Magnetization steps of spins 1/2 and 1 on a ring of 5 linked triangles

Sites 1, 3, 4, 6, 7, 9, 10, 12, 13, 15 have spin s = 1/2; sites 2, 5, 8, 11, 14 have spin s = 1. H = Σ J Sᵢ·Sⱼ over 20 bonds:
J = 2 on 1–15, 3–4, 6–7, 9–10, 12–13
J = 1 on 1–2, 1–3, 2–3, 4–5, 4–6, 5–6, 7–8, 7–9, 8–9, 10–11, 10–12, 11–12, 13–14, 13–15, 14–15
Bound the lowest energy E(S) of each total spin. With M the total Sᶻ, which M are provably the ground state's in H − hM?

Bounds on E(S) are rounded outwards (lower ones down, upper ones up). Gaps, steps and percentages come from the printed numbers.

The polarized state has E(10) = 15×0.5 + 5×0.25 = 8.75. A magnon Σ uᵢS⁻ᵢ lowers this by ε if εuᵢ = Σⱼ J sⱼ(uᵢ − uⱼ). Here Σⱼ J sⱼ is 2.5 on {1,3,4,6,7,9,10,12,13,15} and 1 on {2,5,8,11,14}, which leads to ε(ε − 2)⁵(ε − 4)(ε⁴ − 8ε³ + (37/2)ε² − 10ε + 5/4)² = 0. The largest ε is 4. With each spin split into 2s spins 1/2, magnons are bosons whose hard cores and SᶻSᶻ repulsion (J > 0) only raise the energy, so E(10 − k) ≥ 8.75 − 4k, and ε is the saturation field. A mode with this ε has u = 1 on {1,4,7,10,13} and −1 on {3,6,9,12,15}, and 0 elsewhere.

For S = 5, split H − M into solvable pieces, whose minima add up to a lower bound. S(A) sums the spins on the sites A, and a ⊗ b → c gives the sizes of two spins and of their sum. M′ is a piece's own M:
  2 S₁·S₁₅ is least at 1/2 ⊗ 1/2 → 0: 2×(−0.75) = −1.5; likewise S₃·S₄, S₆·S₇, S₉·S₁₀ and S₁₂·S₁₃
  0.5 S(1,2,3)² − M′ is least at spin 0: 0.5×0 − 1×0 = 0; likewise S(4,5,6)², S(7,8,9)², S(10,11,12)² and S(13,14,15)²
The pieces' fields total 1 on every site. Subtract the squares' s(s+1) terms, 8.75. The sum is −5×1.5 − 8.75 = −16.25, so at M = S, E(S) ≥ −16.25 + S.

A moment bound minimizes ⟨H⟩ requiring only ⟨O†O⟩ ≥ 0 for spin polynomials O of a given degree (at degree 3, scalars and vectors on connected sites), and that S² acts as S(S+1) in the moments used. From degree 2 it also uses two facts about a sector's lowest state: ⟨[H, Sᵢ·Sⱼ×Sₖ]⟩ = 0, and ⟨[O, [H, O]]⟩ ≥ 0 for O = Σ c Sᵢ·Sⱼ. At S = 5 the sizes are 14 (<0.1 s), 506 (1 s) and 883 (2 s) moments. Certified bounds on E(S), with the pieces retuned for each S:
S | multiplets | magnons ≥ | pieces ≥ | degree 1 ≥ | degree 2 ≥ | degree 3 ≥ | trial ≤
9 | 14 | 4.750 | 4.750 | −6.083 | 4.601 | 4.749 | 4.750
8 | 95 | 0.750 | 0.750 | −8.651 | 0.601 | 0.852 | 0.881
7 | 415 | −3.250 | −3.250 | −10.617 | −2.985 | −2.731 | −2.677
6 | 1305 | −7.250 | −7.250 | −12.051 | −6.096 | −5.850 | −5.778
5 | 3123 | −11.250 | −11.250 | −13.251 | −8.612 | −8.554 | −8.541
4 | 5847 | −15.250 | −12.250 | −14.251 | −9.556 | −9.418 | −9.343
3 | 8625 | −19.250 | −13.250 | −15.051 | −10.261 | −10.123 | −9.997
2 | 9840 | −23.250 | −13.750 | −15.651 | −10.772 | −10.663 | −10.498
1 | 8025 | −27.250 | −13.750 | −16.051 | −11.097 | −11.028 | −10.885
0 | 3114 | −31.250 | −13.750 | −16.251 | −11.245 | −11.204 | −11.193

Relative to the spectrum's width, about 8.75 + 11.193 = 19.943, the worst gaps to the trial energies are 101% for magnons (at S = 0), 16% for pieces (at S = 3), 54% for degree 1 (at S = 9), 1.6% for degree 2 (at S = 6) and 0.83% for degree 3 (at S = 2).

M = S is lowest wherever its trial energy − hS is below the lower bound − hS′ of every other spin S′. That proves these steps below saturation:
  M = 0 between h = 0 and −11.028 + 11.193 = 0.165
  M = 4 between h = −9.343 + 10.123 = 0.78 and −8.554 + 9.343 = 0.789
  M = 5 between h = −8.541 + 9.418 = 0.877 and −5.85 + 8.541 = 2.691
  M = 6 between h = −5.778 + 8.554 = 2.776 and −2.731 + 5.778 = 3.047
  M = 7 between h = −2.677 + 5.85 = 3.173 and 0.852 + 2.677 = 3.529
  M = 8 between h = 0.881 + 2.731 = 3.612 and 4.75 − 0.881 = 3.869
  M = 9 between h = 4.75 − 0.852 = 3.898 and 8.75 − 4.75 = 4
The widest of these, at 1/2 of the full M, spans 45% of the saturation field. The table leaves M = 1, 2 and 3 undecided.